NO¹⁴⁺ at a bond length of 2, 4fσ state: a lower bound for an excited state, by cutting at its nodes

An electron moves around two fixed nuclei on the z axis: A, of charge 8, at z = −1, and B, of charge 7, at z = 1. Its distances are a from A and b from B. In atomic units, without the constant Coulomb energy between A and B,
  H = −∇²/2 + V, with V = −8/a − 7/b.
Use the prolate spheroidal coordinates λ = (a + b)/2 and μ = (a − b)/2, and let p = λ² − μ², so that λ ≥ 1, −1 ≤ μ ≤ 1 and V = μ/p − 15λ/p. The eigenfunctions with angular momentum 0 about the axis can be taken to be a function of λ times a function of μ. E is the energy of the one with no nodes in λ and three nodes in μ, named here by its united-atom limit. Numerically, E ≈ −10.6245 (computed). The task is to prove E ≥ −10.64 without a basis set.

On functions of λ and μ, 2p(H + 10.64) acts as the sum of
  L = −(λ² − 1)∂²/∂λ² − 2λ∂/∂λ + 21.28λ² − 30λ and
  M = −(1 − μ²)∂²/∂μ² + 2μ∂/∂μ + 2μ − 21.28μ².
Let F be L's eigenvalue with no nodes, and G be M's with three nodes. If −10.64 is replaced by a higher energy, F + G falls, because p > 0, and it vanishes at E. So the claim is that F + G ≥ 0. Numerically F ≈ −2.0607 and G ≈ 2.0878, so the two lower bounds can afford to lose 0.0271 between them.

To bound an eigenvalue with n nodes, cut the range at any n points. Vanishing there is n conditions, so by the min–max principle the eigenvalue is at least the lowest of the pieces' own lowest eigenvalues, for functions that vanish at the cuts. Nothing is lost if the cuts are at the true nodes. By Barta's inequality, a piece's lowest eigenvalue is at least the infimum of w = Lφ/φ, or Mφ/φ, for any smooth φ that is positive inside it. Take φ to be exp(−S) times a factor that vanishes at the cuts, with separate coefficients in S on each piece. Each round works on one variable, and first tries moving its cuts, if any are free to move. If there are none, or that wins back too little of the loss, it adds a term instead. The terms to try are drawn at random from a short list, with some constants sized from the computed mean of λ. They are judged by the total over the pieces, since moving the cuts can share out a gain. Optimized values are only computed. The losses come from the printed numbers, as does the final percentage, which is rounded up.

λ needs no cut.
On λ ≥ 1, with φ = exp(−αλ),
  w = −α²(λ² − 1) + (2α − 30)λ + 21.28λ².
The best choice is α ≈ 3.35, for which inf w ≈ −2.272.

First cut μ at the nodes of the united atom's spherical harmonic, μ = −0.77, 0 and 0.77.
On −1 ≤ μ ≤ −0.77, with φ = (−0.77 − μ) exp(−αμ),
  w = −α²(1 − μ²) + (2 − 2α)μ − 21.28μ² − 2α(1 − μ²)/(−0.77 − μ) − 2μ/(−0.77 − μ).
The best choice is α ≈ 1.89, for which inf w ≈ −10.8.
On −0.77 ≤ μ ≤ 0, with φ = −μ(0.77 + μ) exp(−αμ),
  w = −α²(1 − μ²) + (2 − 2α)μ − 21.28μ² + (−2 + 1.54μ + 6μ²)/(μ(0.77 + μ)) − 2α(1 − μ²)(−0.77 − 2μ)/(μ(0.77 + μ)).
The best choice is α ≈ 1.29, for which inf w ≈ 6.1.
On 0 ≤ μ ≤ 0.77, with φ = μ(0.77 − μ) exp(−αμ),
  w = −α²(1 − μ²) + (2 − 2α)μ − 21.28μ² − (−2 − 1.54μ + 6μ²)/(μ(0.77 − μ)) + 2α(1 − μ²)(0.77 − 2μ)/(μ(0.77 − μ)).
The best choice is α ≈ −1.27, for which inf w ≈ 8.3.
On 0.77 ≤ μ ≤ 1, with φ = (μ − 0.77) exp(−αμ),
  w = −α²(1 − μ²) + (2 − 2α)μ − 21.28μ² + 2α(1 − μ²)/(μ − 0.77) + 2μ/(μ − 0.77).
The best choice is α ≈ −1.89, for which inf w ≈ −6.8.

Round 1. The bounds lose 0.21 on F and 13 on G, so work on G. The lowest piece is −1 ≤ μ ≤ −0.77. A piece's level rises as it shrinks, so adjust the cuts numerically, towards equal bounds. This stalls partway. Rounded, the new cuts are at μ = −0.815, 0.001 and 0.816, and inf w on the pieces is −7.6, −1.0, 1.9 and −3.5.

Round 2. The bounds lose 0.21 on F and 9.7 on G, so work on G. An attempt to move the cuts stalls far from equal bounds. The piece whose bound is furthest below its own computed level is −0.815 ≤ μ ≤ 0.001, where the best S is about 1.2244μ, for which w is −0.8, 2.8, 5.4, 6.7 and 6.8 at μ = −0.77, −0.59, −0.41, −0.23 and −0.06. Try another term in S:
  term | inf w on each piece
  μ⁶ | −6.8, 1.9, 4.4, −2.9
  ln(2 + μ) | −6.8, 3.5, 5.9, −2.8
  ln(1 + μ²) | −6.9, 4.0, 5.9, −2.9
  μ⁴ | −6.8, 2.6, 5.0, −2.9
  μ³ | −6.8, 3.1, 5.4, −2.8
Keep ln(1 + μ²), which has the highest total, so that S = αμ + β ln(1 + μ²).

Round 3. The bounds lose 0.21 on F and 9.0 on G, so work on G. The lowest piece is −1 ≤ μ ≤ −0.815. A piece's level rises as it shrinks, so adjust the cuts numerically, towards equal bounds. Rounded, the new cuts are at μ = −0.8814, −0.1539 and 0.8576, and inf w on the pieces is 1.41, 1.40, 1.40 and 1.40.

Round 4. The bounds lose 0.21 on F and 0.69 on G, so work on G. An attempt to move the cuts gains little. The piece whose bound is furthest below its own computed level is −0.1539 ≤ μ ≤ 0.8576, where the best S is about −0.3757μ − 1.9 ln(1 + μ²), for which w is 30.81, 2.85, 1.76, 2.70 and 2.76 at μ = −0.1, 0.1, 0.4, 0.6 and 0.8. Try another term in S:
  term | inf w on each piece
  ln(2 − μ) | 1.41, 2.05, 2.31, 1.44
  ln(2 + μ) | 1.41, 2.03, 2.31, 1.44
  μ³ | 1.41, 2.04, 2.34, 1.44
Keep μ³, which has the highest total, so that S = αμ + β ln(1 + μ²) + γμ³.

Round 5. The bounds lose 0.21 on F and 0.68 on G, so work on G. The lowest piece is −1 ≤ μ ≤ −0.8814. A piece's level rises as it shrinks, so adjust the cuts numerically, towards equal bounds. Rounded, the new cuts are at μ = −0.8846, −0.1697 and 0.8621, and inf w on the pieces is 2.060, 2.056, 2.056 and 2.060.

Round 6. The bounds lose 0.21 on F and 0.032 on G, so work on F. The best S is about 3.35λ, for which w is −2.08, −2.27, −1.53, 6.84 and 51.01 at λ = 1.02, 1.16, 1.43, 2.11 and 3.46. Try another term in S:
  term | inf w
  λ² | not tried, as it would send w to −∞ for large λ
  ln(1 + λ) | −2.0845
  1/λ | −2.0959
  1/(1 + λ) | −2.0691
  1/(2 + λ) | −2.0649
Keep 1/(2 + λ), so that S = αλ + β/(2 + λ).

Round 7. The bounds lose 0.0042 on F and 0.032 on G, so work on G. An attempt to move the cuts gains little. The piece whose bound is furthest below its own computed level is −0.1697 ≤ μ ≤ 0.8621, where the best S is about −0.9186μ − 0.85 ln(1 + μ²) − 0.31μ³, for which w is 4.265, 2.112, 2.074, 2.062 and 2.404 at μ = −0.1, 0.1, 0.3, 0.6 and 0.8. Try another term in S:
  term | inf w on each piece
  μ² | 2.0604, 2.0724, 2.0585, 2.0605
  1/(2 − μ) | 2.0604, 2.0617, 2.0963, 2.0605
  μ⁶ | 2.0604, 2.0724, 2.0902, 2.0605
  μ⁴ | 2.0604, 2.0762, 2.1004, 2.0605
Keep μ⁴, which has the highest total, so that S = αμ + β ln(1 + μ²) + γμ³ + δμ⁴.

Round 8. The bounds lose 0.0042 on F and 0.027 on G, so work on G. The lowest piece is −1 ≤ μ ≤ −0.8846. A piece's level rises as it shrinks, so adjust the cuts numerically, towards equal bounds. Rounded, the new cuts are at μ = −0.88472, −0.17088 and 0.86228, and inf w on the pieces is 2.0854, 2.0860, 2.0856 and 2.0864.

The bounds are now about −2.0649 and 2.0854, whose sum is safely positive. So it is enough to prove F ≥ −2.075 and G ≥ 2.075. On each piece, try subsets of the terms, and keep the fewest that leave room for rounding. Round their coefficients one at a time, optimizing the rest again. With these rounded coefficients, each piece's inequality is one for a polynomial on an interval, and is proved by Bernstein subdivision:
  λ ≥ 1: φ = exp(−S) with S = 4.39λ + 9.6/(2 + λ) gives w ≥ −2.075
  −1 ≤ μ ≤ −0.88472: φ = (−0.88472 − μ) exp(−S) with S = 4.216μ − 0.07μ³ gives w ≥ 2.075
  −0.88472 ≤ μ ≤ −0.17088: φ = (0.88472 + μ)(−0.17088 − μ) exp(−S) with S = 1.306μ − 0.68 ln(1 + μ²) + 0.471μ³ + 0.15μ⁴ gives w ≥ 2.075
  −0.17088 ≤ μ ≤ 0.86228: φ = (0.86228 − μ)(0.17088 + μ) exp(−S) with S = −0.97μ − 0.7 ln(1 + μ²) − 0.514μ³ + 0.16μ⁴ gives w ≥ 2.075
  0.86228 ≤ μ ≤ 1: φ = (μ − 0.86228) exp(−S) with S = −3.18μ − 0.08μ³ gives w ≥ 2.075
Hence F + G ≥ 0, and E ≥ −10.64, which is within 0.15% of the computed E.